N-representability conditions along a potential curve: starting from two empty orbitals and four lone pairs of the molecule O=[Se](F)F with its O–Se bond stretched to 2.55 Å

We compare three geometries.
A. The molecule F₂OSe (SMILES O=[Se](F)F, with its heavy atoms numbered from the left), with its O–Se bond stretched from 1.52 to 2.55 Å.
B. The molecule F₂OSe, with its O–Se bond stretched from 1.52 to 3.05 Å.
C. The molecule F₂OSe, with its O–Se bond stretched from 1.52 to 3.75 Å.

We keep 8 electrons in 6 localized RHF/def2-SVP orbitals, and freeze the other 52. Filled in the mean field: 1 = s(Se), 2 = p(O), 3 = pz(O), 4 = p(Se). Empty: 5 = pz(Se), 6 = p′(O).

H = Σ h_pq E_pq + ½ Σ (pq|rs)(E_pq E_rs − δ_qr E_ps), where E_pq = a_p†a_q + b_p†b_q, and a and b annihilate up and down electrons. Our bounds are for this finite model, defined by these rounded integrals, with h_pq = h_qp, (pq|rs) = (qp|rs) = (rs|pq) and all others zero. Repulsion integrals under 3 were replaced by their mean field. All energies are in millihartree. H leaves out the nuclear repulsion and the frozen electrons' energy, which change with the geometry, so only the gaps can be compared between geometries. Each integral is given at A/B/C.
h11 = −3036/−2876/−2735, h22 = −3652/−3518/−3383, h33 = −3650/−3517/−3380, h44 = −2663/−2431/−2261, h55 = −2140/−2027/−1916, h66 = −3598/−3523/−3389, h12 = 6/4/3, h14 = −211/−138/−88, h16 = −31/−10/0, h24 = 4/2/4, h35 = 76/29/12, h46 = −333/−162/−45
(11|11) = 519/520/520, (11|22) = 218/179/145, (11|33) = 218/179/144, (11|44) = 435/442/446, (11|55) = 404/405/406, (11|66) = 249/192/148, (22|22) = 791/802/805, (22|33) = 712/722/724, (22|44) = 250/190/148, (22|55) = 190/161/134, (22|66) = 684/714/722, (33|33) = 790/802/805, (33|44) = 250/190/147, (33|55) = 192/162/134, (33|66) = 683/714/723, (44|44) = 425/437/444, (44|55) = 354/361/365, (44|66) = 281/205/151, (55|55) = 400/401/401, (55|66) = 213/171/137, (66|66) = 731/785/800
(14|14) = 97/99/99, (15|15) = 73/74/74, (16|16) = 14/4/0, (23|23) = 39/40/40, (24|24) = 4/0/0, (26|26) = 37/40/40, (34|34) = 4/0/0, (35|35) = 3/0/0, (36|36) = 37/40/40, (45|45) = 20/21/21, (46|46) = 51/16/0, (56|56) = 3/0/0
(11|14) = −5/0/0, (11|16) = −32/−17/−5, (11|24) = −3/0/0, (11|35) = 10/3/0, (11|46) = −57/−38/−14, (22|14) = 54/34/22, (22|16) = 29/13/3, (22|35) = −33/−13/−4, (22|46) = 123/67/21, (33|14) = 54/34/22, (33|16) = 29/13/3, (33|35) = −38/−15/−4, (33|46) = 122/67/21, (44|16) = −16/−11/−4, (44|35) = 5/3/0, (44|46) = −43/−34/−14, (55|14) = −5/0/0, (55|16) = −22/−12/−4, (55|35) = 10/3/0, (55|46) = −45/−29/−11, (66|14) = 57/38/23, (66|16) = 29/15/4, (66|35) = −30/−13/−4, (66|46) = 125/74/23
(12|26) = 3/0/0, (13|15) = 4/0/0, (13|36) = 3/0/0, (14|16) = −21/−13/−5, (14|46) = 15/5/0, (15|34) = 3/0/0, (15|45) = −3/0/0, (15|56) = −9/−4/0, (16|35) = −4/0/0, (16|46) = 15/4/0, (23|25) = −3/0/0, (24|26) = 10/5/0, (34|36) = 10/5/0, (35|46) = −10/0/0, (45|56) = −6/−3/0

We want one set of conditions that bounds the energy E of the lowest singlet well at all three geometries. Which are needed where? The variational 2-RDM (two-electron reduced density matrix) lower bound, or bootstrap, is a semidefinite program. Its unknowns are the one- and two-body moments (expectation values), and it minimizes ⟨H⟩ under conditions that the true state meets. The moments that it finds, the minimizer, need not be those of any state. They can be taken real, and averaged over spin rotations and the changes of orbitals' signs that leave H unchanged. We start with the sum rules ⟨N⟩ = 8, ⟨E_pq N⟩ = 8⟨E_pq⟩ and ⟨S²⟩ = 0, and with ⟨O†O⟩ ≥ 0 for every O that removes two electrons (the P condition), adds two (Q) or moves one (G). At each step we try further conditions, going on to larger ones, up to a limit, if none gains much. We shortlist them by their results, and from that list keep the cheapest that lowers the largest gap at least two thirds as much as the best.

For orbital 1, say, α1 = a1†a1, β1 = b1†b1, α1′ = 1 − α1, n1 = E11, m1 = 2 − n1, S1 is its spin, and z1, s1 and d1 project on zero, single and double occupation. Numbers are computed in floating point unless they are called proved. Proved bounds are rounded outwards. Unproved energies and gains can be off by 1 in their last digit, as we round them so that they add up. Working uses the printed numbers, an expectation value given without working uses the unrounded moments, and a 0 may be a small number rounded.

The upper bounds come from trial states. Their main configurations are given as the number of electrons in each orbital, with their weights rounded down.
At A, the lowest singlet eigenvector is at −15465.329, with 222200 81.3%, 202202 6.5%, 220202 6.3%, 221111 3.8%, 221210 1.0%, 022220 0.23%.
At B, the lowest singlet eigenvector is at −14834.333, with 222200 70.2%, 220202 18.0%, 202202 11.3%, 022220 0.21%, 222020 0.08%, 020222 0.05%.
At C, the lowest singlet eigenvector is at −14250.427, with 222200 59.1%, 220202 38.4%, 202202 1.9%, 022220 0.18%, 020222 0.11%, 222020 0.07%.

Step 1. P, Q and G leave gaps of 7.583, 0.910 and 0.194.

We look at A. We show a few of the moments, rounded, in units of 10⁻⁴. We mostly pick ones that differ a lot from the trial state's, or that a test below depends on.
moment | meaning | trial state | minimizer
m4 | holes in p(Se) | 465 | 1208
m3m4 | holes in pz(O) times holes in p(Se) | 402 | 1096
m4n5 | holes in p(Se) times electrons in pz(Se) | 434 | 1252
S3·S5 | spin correlation of pz(O) and pz(Se) | −344 | −749
E64 | an electron from p(Se) to p′(O) | 627 | 1551
E43² | a pair from pz(O) to p(Se) | 216 | 589
E64² | a pair from p(Se) to p′(O) | −815 | −2571
Against the trial state, the minimizer changes the terms of H that move no electrons by +13.43. Among the others, it saves most on moving an electron from p(Se) to p′(O) (−11.91), then a pair from p(Se) to p′(O) (−8.96).
With K = n5 + n6 electrons excited, ⟨K(K − 1)⟩/⟨K⟩ would be 1 for double excitations alone. It is 0.99 in the trial state and 1.18 in the minimizer, whose excitations come in larger bunches.

To find the numbered tests, we scan thousands of simple inequalities at the minimizer, and pick a few that it breaks, favouring short ones with a large estimated gain.

Erdahl's T2 condition is ⟨O†O + OO†⟩ ≥ 0 for any sum O of products of a creator followed by two annihilators. The three-body terms cancel.
(1) This tests the amplitude for moving a pair from pz(O) to p(Se) with the T2 operators u = E34a5, v = E35a4 and w = E45a3, writing (u,v) for ⟨u†v + vu†⟩.
(u,u) = ⟨m4 − ½ m3m4 + ½ m3n5 − ½ m4n5 − 2 S3·S4⟩ = 924
(v,v) = ⟨m4 − ½ m3m4 + ½ m3n5 − ½ m4n5 − 2 S3·S5⟩ = 2102
(w,w) = ⟨m3 − ½ m3m4 − ½ m3n5 + ½ m4n5 − 2 S4·S5⟩ = 1173
(u,v) = ⟨−½ m4 + ¼ m3m4 − ¼ m3n5 + ¼ m4n5 + S3·S4 + S3·S5 − S4·S5⟩ = −1389
(u,w) = ⟨−½ E43²⟩ = −295
(v,w) = ⟨−½ E43²⟩ = −295
For O = 8u + 6v + 3w, (O,O) = 64(924) + 36(2102) + 9(1173) + 96(−1389) + 48(−295) + 36(−295) = −12759, which is impossible. The trial state gives 7066.

(2) An orbital that is empty or doubly occupied acts as a spin ½ (Anderson's pseudospin), which adding a pair flips. W = ¼[(n3 − 1)(n4 − 1) + (E34² + E43²)] is a product of the pseudospins of pz(O) and p(Se). It is ¼ or −¾ if neither is singly occupied, and otherwise 0. So W ≤ ¼(1 − s3).
⟨¼(1 − s3) − W⟩ = ⟨¼ m4 + ½ z3 − ¼ m3m4 − ½ E43²⟩ = ¼(1208) + ½(447) − ¼(1096) − ½(589) = −43, which is impossible. The trial state gives 225.

We look at B.
moment | meaning | trial state | minimizer
m4 | holes in p(Se) | 27 | 145
z3 | pz(O) empty | 1811 | 1736
m2n6 | holes in p(O) times electrons in p′(O) | 4544 | 4645
m4n6 | holes in p(Se) times electrons in p′(O) | 20 | 250
E64² | a pair from p(Se) to p′(O) | −145 | −776
Against the trial state, the minimizer changes the terms of H that move no electrons by +0.84. Among the others, it saves most on moving a pair from p(Se) to p′(O) (−1.01), then an electron from p(Se) to p′(O) (−0.56), then a pair from p(Se) to pz(Se) (−0.40).

(3) X = n6 − m2 − m3, the electrons in p(O), pz(O) and p′(O) less 4, takes integer values, so X² ≥ X.
⟨X⟩ = ⟨n6 − m2 − m3⟩ = 5981 − 2324 − 3594 = 63
⟨X²⟩ = ⟨m2 + m3 + n6 + 2 z2 + 2 z3 + 2 d6 + 2 m2m3 − 2 m2n6 − 2 m3n6⟩ = 2324 + 3594 + 5981 + 2(1132) + 2(1736) + 2(2974) + 2(1) − 2(4645) − 2(7138) = 19
⟨½X(X − 1)⟩ = ½(19) − ½(63) = −22, which is impossible. The trial state gives 1.2.

We look at C. The unit is now 10⁻⁵.
moment | meaning | trial state | minimizer
d5 | pz(Se) doubly occupied | 435 | 568
s6 | p′(O) singly occupied | 71 | 14132
S3·S6 | spin correlation of pz(O) and p′(O) | 0 | −8161
S4·S5 | spin correlation of p(Se) and pz(Se) | 0 | 159
E32² | a pair from p(O) to pz(O) | 17463 | 14781
Against the trial state, the minimizer changes the terms of H that move no electrons by −5.846. Among the others, it saves most on moving a pair from p(O) to pz(O) (−1.073), then a pair from p(Se) to pz(Se) (−0.334).

(4) An odd number of electrons in p(Se) leaves a net spin. With Y = m4 − 1 and T = S4 − 2 S5, Y + 2Tz is odd, so its square is at least 1, and averaging over rotations gives 3Y² + 4T² ≥ 3.
⟨Y²⟩ = ⟨1 − m4 + 2 z4⟩ = 100000 − 1296 + 2(192) = 99088
⟨T²⟩ = ⟨¾ s4 + 3 s5 − 4 S4·S5⟩ = ¾(911) + 3(68) − 4(159) ≈ 251
⟨3Y² + 4T² − 3⟩ = 3(99088) + 4(251) − 300000 = −1732, which is impossible. The trial state gives 0.4.

T1 is like T2, but for products of three annihilators. Braces limit O to some orbitals. Three sets in braces give the orbitals for each of O's three factors. Doublet or quartet limits O to that spin. We can ask that a few orbitals have a positive reduced density matrix, with only the electron numbers and spins that the other orbitals can complete. Its higher moments are new unknowns, shared with any other condition on those orbitals.
A condition's cost is its number of Lagrange multipliers: one for an equation or inequality, and r(r + 1)/2 for each spin block with r rows, which makes 2034 for P, Q and G. Its gain is the rise in the bound when we add it and solve again.
To search for good orbitals for a type of condition, we estimate the gains of many choices at one geometry, solve with up to three of the most promising, and list the best at that geometry. Other candidates may just take the orbitals of a numbered test. In all we solve with 19 conditions, and list 12.
condition | cost | gain at A | gain at B | gain at C | largest gap
density matrix of {3,4} | 15 | 0.124 | 0.000 | 0.000 | 7.459
(3) for every choice of orbitals | 20 | 0.000 | 0.172 | 0.153 | 7.583
(2) for every choice of orbitals | 30 | 0.043 | 0.000 | 0.007 | 7.540
(4) for every choice of orbitals | 30 | 0.000 | 0.017 | 0.050 | 7.583
T1 on {1,4,5} | 37 | 0.000 | 0.236 | 0.134 | 7.583
T2 on {3,4}†{5}{3,4} | 46 | 0.326 | 0.034 | 0.000 | 7.257
density matrix of {3,4,5} | 91 | 0.785 | 0.225 | 0.094 | 6.798
quartet T2 on {3,4,6}†{3,5,6}{4,5,6} | 171 | 1.104 | 0.023 | 0.013 | 6.479
quartet T2 on {3,4,5}†{2,4,5}{3,4,5} | 171 | 0.221 | 0.116 | 0.016 | 7.362
T1 on {4,6}{3,4,5}{3,5,6} | 181 | 1.851 | 0.027 | 0.001 | 5.732
T2 on {3,4,6}†{5}{3,4,6} | 216 | 0.825 | 0.052 | 0.020 | 6.758
T1 on {3,4,5,6} | 220 | 1.917 | 0.028 | 0.001 | 5.666
We keep T1 on {4,6}{3,4,5}{3,5,6}, and the gaps become 5.732, 0.883 and 0.193.

Step 2. The largest gap is at A. The unit is now 10⁻⁴.
moment | meaning | trial state | minimizer
d5 | pz(Se) doubly occupied | 38 | 70
m4 | holes in p(Se) | 465 | 847
z4 | p(Se) empty | 32 | 117
S3·S5 | spin correlation of pz(O) and pz(Se) | −344 | −558
E64 | an electron from p(Se) to p′(O) | 627 | 1207
⟨K(K − 1)⟩/⟨K⟩ is 1.14, against 0.99 in the trial state.

(5) This tests the spins and occupations of pz(O), pz(Se) and p′(O) with the T2 operators u = b5†a3a5, v = b2†a2a3 and w = b6†a3a6.
(u,u) = ⟨α3α5β5′ + α3′α5′β5⟩ = ⟨½ n5 − d5 + ⅔ S3·S5⟩ = ½(914) − 70 + ⅔(−558) = 15
(v,v) = ⟨α2β2′α3 + α2′β2α3′⟩ = ⟨½ m2 − z2 + ⅔ S2·S3⟩ = ½(1286) − 626 + ⅔(0) = 17
(w,w) = ⟨α3α6β6′ + α3′α6′β6⟩ = ⟨½ n6 − d6 + ⅔ S3·S6⟩ = ½(3275) − 1298 + ⅔(79) ≈ 392
(u,v) = ⟨a2†b5†b2a5⟩ = ⟨−⅔ S2·S5⟩ = −⅔(−17) ≈ 11.3
(u,w) = ⟨−a5†b6†b5a6⟩ = ⟨⅔ S5·S6⟩ = ⅔(−165) = −110
(v,w) = ⟨a2†b6†b2a6⟩ = ⟨−⅔ S2·S6⟩ = −⅔(−3) = 2
For O = 6u − 3v + 2w, (O,O) = 36(15) + 9(17) + 4(392) − 36(11.3) + 24(−110) − 12(2) ≈ −810, which is impossible. The trial state gives 41.

(6) W = 3 S4·S6 − 5 S4·S5 vanishes unless p(Se) has an unpaired electron. If only orbital 6 has one too, W ≥ −9/4, and if only 5 has, W ≥ −5/4. If both have, W is −½ in the quartet and −3 or 4 in the doublets. So W ≥ −3 s4.
⟨3 s4 + 3 S4·S6 − 5 S4·S5⟩ = 3(614) + 3(−416) − 5(156) = −186, which is impossible. The trial state gives 22.4.

T2′ extends T2 by letting each of its two squares add its own single annihilators, on any of the same orbitals, to O.
We solve with 31 conditions, and list 10. From a long list like this one we also drop some at random, but never the best of all at that geometry.
condition | cost | gain at A | gain at B | gain at C | largest gap
(6) alone | 1 | 0.073 | 0.000 | 0.000 | 5.659
T1 on {1,4,5} | 37 | 0.009 | 0.219 | 0.134 | 5.723
T2′ on {1,4} | 81 | 0.030 | 0.020 | 0.022 | 5.702
density matrix of {4,5,6} | 91 | 0.669 | 0.236 | 0.108 | 5.063
T1 on {1,4}{3,5}{1,4,6} | 157 | 0.253 | 0.236 | 0.136 | 5.479
T2 on {2,5,6}†{3}{2,5,6} | 216 | 0.130 | 0.048 | 0.010 | 5.602
T1 on {1,4,5,6} | 220 | 0.200 | 0.288 | 0.139 | 5.532
density matrix of {1,4,5,6} | 507 | 5.057 | 0.827 | 0.191 | 0.675
T1 on {1,3,4,5,6} | 875 | 1.111 | 0.304 | 0.142 | 4.621
T2′ on {3,4,5,6}†{3,4,5}{3,4,5} | 1068 | 0.708 | 0.176 | 0.087 | 5.024
We keep the density matrix of {1,4,5,6}, and the gaps become 0.675, 0.056 and 0.002.

The non-parallelity error, the largest gap less the smallest, has gone from 7.389 to 0.673. For comparison, P, Q and G would leave 4.553, 0.575 and 0.051 with all of T1 at a cost of 2695, or 0.318, 0.010 and 0.002 with all of T2′ at a cost of 30201.

For the conditions that we kept, the Lagrange multipliers write H as a constant plus terms with nonnegative expectation values (a sum-of-squares certificate, too long to print). Rounding them and the trial states, checking in exact arithmetic and rounding the result outwards proves −15466.004 ≤ E(A) ≤ −15465.329, −14834.389 ≤ E(B) ≤ −14834.332 and −14250.429 ≤ E(C) ≤ −14250.427.
Evaluating the certificate in the trial state shows where the remaining gap at A is, rounded so as to add up: 0.067 in P, 0.115 in Q, 0.368 in G, 0.060 in T1 on {4,6}{3,4,5}{3,5,6} and 0.065 in the density matrix of {1,4,5,6}.